Li₃Be¹²⁺ as a triangle with a tail: a lower bound from the local energy, built term by term

An electron moves around these fixed nuclei, with positions (x, y, z) in bohr:
  1: charge 4 at (0.079, 0, 0)
  2: charge 3 at (−0.44, 0.3, 0)
  3: charge 3 at (−0.44, −0.3, 0)
  4: charge 3 at (0.693, 0, 0)
E is the ground-state energy. In atomic units, without the constant repulsion between the nuclei, H = −∇²/2 + V, where V is the sum over the nuclei of −(charge)/(distance from the nucleus). Write Δ for ∇².
A variational calculation with many Gaussians gives E ≈ −23.35 (computed). The task is to prove a lower bound without a basis set.

Terms that are alike share a coefficient, and are written as sums:
  Σ is over all the nuclei
  Σ_A is over nucleus 1
  Σ_B is over nuclei 2 and 3
  Σ_C is over nucleus 4
  Σ_K is over the pairs (1, 2) and (1, 3), 0.60 apart
  Σ_L is over the pair (1, 4), 0.61 apart
  Σ_M is over the pair (2, 3), 0.60 apart
  Σ_T is over the triple (1, 2, 3)
Inside a sum, a, b and d are the electron's distances from the first, second and third nucleus. So |∇a| = 1 and Δa = 2/a, and c = ∇a·∇b is the cosine of the angle between the directions to the two nuclei. Also r² = x² + y² + z².

The local energy of φ = exp(−S) is
  W = Hφ/φ = V + ΔS/2 − |∇S|²/2.
For any state ψ, integration by parts gives ⟨ψ|H − W|ψ⟩ = ∫|∇ψ − ψ∇φ/φ|²/2 ≥ 0, so E ≥ inf W (Barta's inequality). Here S must be finite inside the region. It may have cusps, but no kink across a surface, which would add a delta function to W. W is concave in the coefficients of S, so optimizing them is a convex problem with one constraint for each configuration, and only a few constraints are active. Adding a multiple of f to S changes W at the rate Δf/2 − ∇S·∇f. It can raise the best bound by at most its coefficient times the sum of these rates, weighted by the active constraints' Lagrange multipliers. Limits are for ε → 0⁺. Where W diverges, the constraint is that its leading coefficient is not negative, and the rates are those of that coefficient. The rates use the printed coefficients. Multipliers and optimized values are only computed. The multipliers add up to 1, apart from those where W diverges, and negligible ones are left out. “Proved” means that W ≥ the bound was verified for all configurations by interval arithmetic on boxes, with 1/r as a coordinate far away, and with each pole bounded through its coefficient. Proved bounds are rounded down, and the gaps and their percentages come from the bounds and E as printed.

Start with S = α Σ_A(a) + β Σ_B(a) + γ Σ_C(a), a product of orbitals on all the nuclei. W's poles at the nuclei must not be negative, so α ≥ 4, β ≥ 3 and γ ≥ 3. But far away all the ∇a are parallel, so |∇S|² tends to at least 169, and the best bound is only −169/2. S needs each cusp only near its own nucleus.

Each new term comes from a scan of simple ones, with additive constants sized from the variational calculation. Every candidate in turn is added, with all the coefficients roughly optimized, and one is picked by how close its bound comes to the computed E, with a penalty for a long formula. The other candidates shown are sampled afterwards, favouring those that gain, but leaving out any that beat it or nearly tie. Pairs of the candidates shown are tried too, though some may be skipped. A pair is kept only if it looks clearly better than those tried that include the term picked and have no tiny coefficient. The search also tries dropping a term that it added earlier, or changing any additive constant in it. These tries are reported only when they are adopted.

Round 1. About 280 candidates are tried for a term δf, including these:
  f = Σ_A(ln(0.1 + a²)), Δf = Σ_A(6/(0.1 + a²) − 4a²/(0.1 + a²)²).
  f = ln(5 Σ_A(exp(−3a)) + Σ_B(exp(−3a)) + Σ_C(exp(−3a))).
  f = Σ_A(ln(0.3 + a²)), Δf = Σ_A(6/(0.3 + a²) − 4a²/(0.3 + a²)²).
  f = Σ_K((a − b)²), Δf = Σ_K(12 − 4a/b − 4b/a − 4c).
With all the coefficients optimized again:
  f | best δ | bound
  Σ_A(ln(0.1 + a²)) | no gain (meaning under about 1% of what is left to gain)
  ln(5 Σ_A(exp(−3a)) + Σ_B(exp(−3a)) + Σ_C(exp(−3a))) | −2.1 | −24.1
  Σ_A(ln(0.3 + a²)) | no gain
  Σ_K((a − b)²) | −1.1 | −36.2
Keep ln(5 Σ_A(exp(−3a)) + Σ_B(exp(−3a)) + Σ_C(exp(−3a))), so that S = α Σ_A(a) + β Σ_B(a) + γ Σ_C(a) + δ ln(5 Σ_A(exp(−3a)) + Σ_B(exp(−3a)) + Σ_C(exp(−3a))).
With δ = −2.1, γ = 0.4, β = 0.5 and α = −1.72, E ≥ −24.16 is proved, which leaves a gap of 0.81 to the computed E.
At the optimum, the active constraints are:
  (1) (−0.285, 0.345, 0.156), 0.22 from nucleus 2: multiplier 0.93
  (2) (0.14, 0, 0), 0.061 from nucleus 1: multiplier 0.07

Round 2. About 270 candidates are tried for a term ηf, including these:
  f = Σ_L(1/(a² + b²)), Δf = Σ_L(−12/(a² + b²)² + 8a²/(a² + b²)³ + 8b²/(a² + b²)³ + 16abc/(a² + b²)³).
  f = ln(Σ(1/(0.5 + a))), for which, with m for the sum, ∇m = Σ((−1/(0.5 + a)²)∇a), Δm = Σ(2/(0.5 + a)³ − 2/(a(0.5 + a)²)) and Δf = Δm/m − |∇m|²/m².
  f = Σ_L(a/(a + b)), Δf = Σ_L(2/(a(a + b)) − 2(2 + c)/(a + b)² − 2a/(b(a + b)²) + 4a(1 + c)/(a + b)³).
  f = Σ_M(1/(a² + b²)), Δf = Σ_M(−12/(a² + b²)² + 8a²/(a² + b²)³ + 8b²/(a² + b²)³ + 16abc/(a² + b²)³).
  f = Σ_T(abd/(a + b + d)²).
  f = Σ_K(b/(1 + a)), Δf = Σ_K(2/(b(1 + a)) − 2b/(a(1 + a)²) − 2c/(1 + a)² + 2b/(1 + a)³).
  f = ln(Σ_A(exp(−4a)) + Σ_B(exp(−4a)) + 0.2 Σ_C(exp(−4a))).
With all the coefficients optimized again:
  f | rates at (1), (2) | weighted sum | best η | bound
  Σ_L(1/(a² + b²)) | 3.6, −76 | −2.0 | no gain
  ln(Σ(1/(0.5 + a))) | 0.48, −7.5 | −0.079 | −0.37 | −24.12
  Σ_L(a/(a + b)) | −0.52, 16 | 0.64 | 0.33 | −24.02
  Σ_M(1/(a² + b²)) | 18, 15 | 18 | 0.0029 | −24.09
  Σ_T(abd/(a + b + d)²) | 0.0093, 2.2 | 0.16 | 1.8 | −24.00
  Σ_K(b/(1 + a)) | 0.59, −19 | −0.78 | −0.56 | −23.93
  ln(Σ_A(exp(−4a)) + Σ_B(exp(−4a)) + 0.2 Σ_C(exp(−4a))) | −0.92, −37 | −3.4 | −0.34 | −23.83
Keep ln(Σ_A(exp(−4a)) + Σ_B(exp(−4a)) + 0.2 Σ_C(exp(−4a))), so that S = α Σ_A(a) + β Σ_B(a) + γ Σ_C(a) + δ ln(5 Σ_A(exp(−3a)) + Σ_B(exp(−3a)) + Σ_C(exp(−3a))) + η ln(Σ_A(exp(−4a)) + Σ_B(exp(−4a)) + 0.2 Σ_C(exp(−4a))).
With η = −0.3, δ = −1.14, γ = 0.4, β = 0.46 and α = −0.1, E ≥ −23.86 is proved, which leaves a gap of 0.51.
At the optimum, the active constraints are:
  (1) (−0.41, 0, 0.23), 0.38 from nuclei 2 and 3: multiplier 0.591
  (2) (0.144, 0, 0.193), 0.20 from nucleus 1: multiplier 0.36
  (3) (0.12, 0, 0), 0.041 from nucleus 1: multiplier 0.04
  (4) (0.76, 0, 0), 0.067 from nucleus 4: multiplier 0.009

Round 3. About 260 candidates are tried for a term ζf, including these:
  f = Σ_K(b/(1 + a)).
  f = Σ_B(a²/(1 + a)), Δf = Σ_B(6/(1 + a) − 6a/(1 + a)² + 2a²/(1 + a)³).
  f = Σ_K(1/(a² + b²)), Δf = Σ_K(−12/(a² + b²)² + 8a²/(a² + b²)³ + 8b²/(a² + b²)³ + 16abc/(a² + b²)³).
  f = Σ_L(ln(a + b)), Δf = Σ_L(2/(a(a + b)) + 2/(b(a + b)) − 2(1 + c)/(a + b)²).
  f = Σ_L(ln(0.1 + (a − b)²)), Δf = Σ_L(4(a − b)/(a(0.1 + (a − b)²)) − 4(a − b)/(b(0.1 + (a − b)²)) + 4(1 − c)/(0.1 + (a − b)²) + 8(a − b)²(c − 1)/(0.1 + (a − b)²)²).
With all the coefficients optimized again:
  f | rates at (1), (2), (3), (4) | weighted sum | best ζ | bound
  Σ_K(b/(1 + a)) | 1.8, −2.5, −28, −2.1 | −0.98 | −0.30 | −23.68
  Σ_B(a²/(1 + a)) | 1.7, −1.3, −2.6, −7.5 | 0.37 | 0.39 | −23.74
  Σ_K(1/(a² + b²)) | 36, 37, 48, 12 | 37 | 0.0040 | −23.71
  Σ_L(ln(a + b)) | −2.7, 1.5, 43, 2.8 | 0.69 | 0.064 | −23.81
  Σ_L(ln(0.1 + (a − b)²)) | −1.3, 3.9, −42, −35 | −1.4 | −0.0077 | −23.83
Keep Σ_K(b/(1 + a)), so that S = α Σ_A(a) + β Σ_B(a) + γ Σ_C(a) + δ ln(5 Σ_A(exp(−3a)) + Σ_B(exp(−3a)) + Σ_C(exp(−3a))) + η ln(Σ_A(exp(−4a)) + Σ_B(exp(−4a)) + 0.2 Σ_C(exp(−4a))) + ζ Σ_K(b/(1 + a)).
With ζ = −0.3, η = −0.13, δ = −1.48, γ = 0.47, β = 0.77 and α = −0.81, E ≥ −23.69 is proved, which leaves a gap of 0.34.
At the optimum, the active constraints are:
  (1) (0.094, 0, 0.176), 0.18 from nucleus 1: multiplier 0.5
  (2) (−0.29, 0, 0.2), 0.39 from nuclei 2 and 3: multiplier 0.32
  (3) (−0.39, 0.46, 0), 0.17 from nucleus 2: multiplier 0.13
  (4) (0.88, 0, 0), 0.19 from nucleus 4: multiplier 0.05

Round 4. About 260 candidates are tried for a term κf, including these:
  f = x/(0.1 + r²), Δf = 8r²x/(0.1 + r²)³ − 10x/(0.1 + r²)².
  f = ln(0.03 Σ_A(exp(−2a)) + Σ_B(exp(−2a)) + Σ_C(exp(−2a))).
  f = Σ_T(abd/(a + b + d)²).
  f = ln(Σ(a)), for which, with m for the sum, ∇m = Σ((1)∇a), Δm = Σ(2/a) and Δf = Δm/m − |∇m|²/m².
  f = ln(0.03 Σ_A(exp(−5a)) + Σ_B(exp(−5a)) + Σ_C(exp(−5a))).
  f = Σ_L(a/(a + b)).
  f = 1/(0.1 + r²), Δf = 8r²/(0.1 + r²)³ − 6/(0.1 + r²)².
With all the coefficients optimized again:
  f | rates at (1), (2), (3), (4) | weighted sum | best κ | bound
  x/(0.1 + r²) | −17, 12, −4.4, 3.7 | −5.0 | −0.0056 | −23.66
  ln(0.03 Σ_A(exp(−2a)) + Σ_B(exp(−2a)) + Σ_C(exp(−2a))) | 1.3, −1.3, 0.22, 2.9 | 0.41 | 0.14 | −23.65
  Σ_T(abd/(a + b + d)²) | −0.025, −0.18, 0.027, −0.61 | −0.097 | −1.1 | −23.61
  ln(Σ(a)) | 0.38, 0.50, −3.0, −4.8 | −0.28 | −0.13 | −23.66
  ln(0.03 Σ_A(exp(−5a)) + Σ_B(exp(−5a)) + Σ_C(exp(−5a))) | 9.1, −0.67, −5.6, 3.6 | 3.8 | 0.020 | −23.62
  Σ_L(a/(a + b)) | −0.15, −0.34, −0.68, 0.93 | −0.23 | no gain
  1/(0.1 + r²) | −8.5, 25, 24, 15 | 7.6 | 0.0045 | −23.65
Keep Σ_T(abd/(a + b + d)²), so that S = α Σ_A(a) + β Σ_B(a) + γ Σ_C(a) + δ ln(5 Σ_A(exp(−3a)) + Σ_B(exp(−3a)) + Σ_C(exp(−3a))) + η ln(Σ_A(exp(−4a)) + Σ_B(exp(−4a)) + 0.2 Σ_C(exp(−4a))) + ζ Σ_K(b/(1 + a)) + κ Σ_T(abd/(a + b + d)²).
With κ = −1, ζ = −0.4, η = −0.18, δ = −1.45, γ = 0.42, β = 0.815 and α = −0.79, E ≥ −23.63 is proved, which leaves a gap of 0.28.
At the optimum, the active constraints are:
  (1) (0.15, 0, 0.25), 0.26 from nucleus 1: multiplier 0.45
  (2) (−0.27, 0, 0.2), 0.40 from nuclei 1, 2 and 3: multiplier 0.41
  (3) (−0.36, 0.37, 0), 0.11 from nucleus 2: multiplier 0.06
  (4) (0.91, 0, 0), 0.22 from nucleus 4: multiplier 0.06
  (5) (0.06, 0, 0), 0.019 from nucleus 1: multiplier 0.02

Round 5. About 250 candidates are tried for a term νf, including these:
  f = Σ_C(a²/(1 + a)), Δf = Σ_C(6/(1 + a) − 6a/(1 + a)² + 2a²/(1 + a)³).
  f = Σ_M(ln(a + b)), Δf = Σ_M(2/(a(a + b)) + 2/(b(a + b)) − 2(1 + c)/(a + b)²).
  f = Σ_C(ln(0.03 + a²)), Δf = Σ_C(6/(0.03 + a²) − 4a²/(0.03 + a²)²).
  f = Σ_K(ab/(0.1 + a + b)), Δf = Σ_K(2a/(b(0.1 + a + b)) + 2b/(a(0.1 + a + b)) + 2c/(0.1 + a + b) − 2a(2 + c)/(0.1 + a + b)² − 2b(2 + c)/(0.1 + a + b)² + 4ab(1 + c)/(0.1 + a + b)³).
One more from the sample is left out, because its weighted sum of rates is unreliable.
With all the coefficients optimized again:
  f | rates at (1), (2), (3), (4), (5) | weighted sum | best ν | bound
  Σ_C(a²/(1 + a)) | 1.05, −0.716, 0.132, 0.0798, −0.923 | 0.17 | 0.41 | −23.568
  Σ_M(ln(a + b)) | −2.92, 3.21, 2.27, −4.01, 6.90 | 0.036 | no gain
  Σ_C(ln(0.03 + a²)) | 1.9, −3.2, −0.69, −11, −7.4 | −1.3 | −0.040 | −23.583
  Σ_K(ab/(0.1 + a + b)) | −1.7, −0.47, 2.4, −5.3, 77 | 0.41 | no gain
Keep Σ_C(a²/(1 + a)), so that S = α Σ_A(a) + β Σ_B(a) + γ Σ_C(a) + δ ln(5 Σ_A(exp(−3a)) + Σ_B(exp(−3a)) + Σ_C(exp(−3a))) + η ln(Σ_A(exp(−4a)) + Σ_B(exp(−4a)) + 0.2 Σ_C(exp(−4a))) + ζ Σ_K(b/(1 + a)) + κ Σ_T(abd/(a + b + d)²) + ν Σ_C(a²/(1 + a)).
With ν = 0.4, κ = −0.9, ζ = −0.5, η = −0.16, δ = −1.5, γ = 0.19, β = 0.922 and α = −0.98, E ≥ −23.58 is proved, which leaves a gap of 0.23.
At the optimum, the active constraints are:
  (1) (−0.263, 0, 0.224), 0.41 from nuclei 1, 2 and 3: multiplier 0.47
  (2) (0.29, 0, 0.24), 0.32 from nucleus 1: multiplier 0.31
  (3) (−0.38, 0.47, 0), 0.18 from nucleus 2: multiplier 0.13
  (4) (0.03, 0, 0), 0.049 from nucleus 1: multiplier 0.07
  (5) (0.81, 0, 0), 0.12 from nucleus 4: multiplier 0.02

Round 6. About 240 candidates are tried for a term τf, including these:
  f = ln(Σ(exp(−4a))), for which, with m for the sum, ∇m = Σ((−4 exp(−4a))∇a), Δm = Σ((16 − 8/a) exp(−4a)) and Δf = Δm/m − |∇m|²/m².
  f = z²/√(0.1 + r²), Δf = −7z²/((0.1 + r²)√(0.1 + r²)) + 3r²z²/((0.1 + r²)²√(0.1 + r²)) + 2/√(0.1 + r²).
  f = Σ_M((a − b)²/(a + b)²), Δf = Σ_M(4(a − b)/(a(a + b)²) − 4(a − b)/(b(a + b)²) + 4(1 − c)/(a + b)² − 4(a − b)²/(a(a + b)³) − 4(a − b)²/(b(a + b)³) + 12(1 + c)(a − b)²/(a + b)⁴).
  f = 1/(0.3 + r²), Δf = 8r²/(0.3 + r²)³ − 6/(0.3 + r²)².
  f = Σ_A(ln(0.1 + a²)).
  f = Σ_A(a²/(0.3 + a)), Δf = Σ_A(6/(0.3 + a) − 6a/(0.3 + a)² + 2a²/(0.3 + a)³).
  f = Σ_K(ln(a² + b²)), Δf = Σ_K(12/(a² + b²) − 4a²/(a² + b²)² − 4b²/(a² + b²)² − 8abc/(a² + b²)²).
With all the coefficients optimized again:
  f | rates at (1), (2), (3), (4), (5) | weighted sum | best τ | bound
  ln(Σ(exp(−4a))) | 2.8, 5.8, 0.14, −49, −7.5 | −0.45 | −0.034 | −23.565
  z²/√(0.1 + r²) | −1.5, −1.9, 1.5, 3.1, 1.2 | −0.86 | −0.0036 | −23.565
  Σ_M((a − b)²/(a + b)²) | 3.1, 0.19, 1.1, 0.93, 0.033 | 1.7 | 0.030 | −23.537
  1/(0.3 + r²) | 1.8, 8.6, 9.7, −35, 10 | 2.5 | 0.023 | −23.529
  Σ_A(ln(0.1 + a²)) | −2.5, −4.7, −7.2, 26, −12 | −2.0 | −0.025 | −23.537
  Σ_A(a²/(0.3 + a)) | −0.17, −0.75, −2.1, 6.6, −4.1 | −0.21 | −0.14 | −23.553
  Σ_K(ln(a² + b²)) | 5.3, −15, −17, 45, −20 | −1.6 | −0.0090 | −23.560
Keep 1/(0.3 + r²), so that S = α Σ_A(a) + β Σ_B(a) + γ Σ_C(a) + δ ln(5 Σ_A(exp(−3a)) + Σ_B(exp(−3a)) + Σ_C(exp(−3a))) + η ln(Σ_A(exp(−4a)) + Σ_B(exp(−4a)) + 0.2 Σ_C(exp(−4a))) + ζ Σ_K(b/(1 + a)) + κ Σ_T(abd/(a + b + d)²) + ν Σ_C(a²/(1 + a)) + τ/(0.3 + r²).
With τ = 0.023, ν = 0.5, κ = −1.8, ζ = −0.46, η = −0.2, δ = −1.484, γ = 0.097, β = 0.873 and α = −0.809, E ≥ −23.538 is proved, which leaves a gap of 0.19.

In all, S = −0.809 Σ_A(a) + 0.873 Σ_B(a) + 0.097 Σ_C(a) − 1.484 ln(5 Σ_A(exp(−3a)) + Σ_B(exp(−3a)) + Σ_C(exp(−3a))) − 0.2 ln(Σ_A(exp(−4a)) + Σ_B(exp(−4a)) + 0.2 Σ_C(exp(−4a))) − 0.46 Σ_K(b/(1 + a)) − 1.8 Σ_T(abd/(a + b + d)²) + 0.5 Σ_C(a²/(1 + a)) + 0.023/(0.3 + r²)
gives E ≥ −23.538. The gap is 0.81% of the binding energy, −E.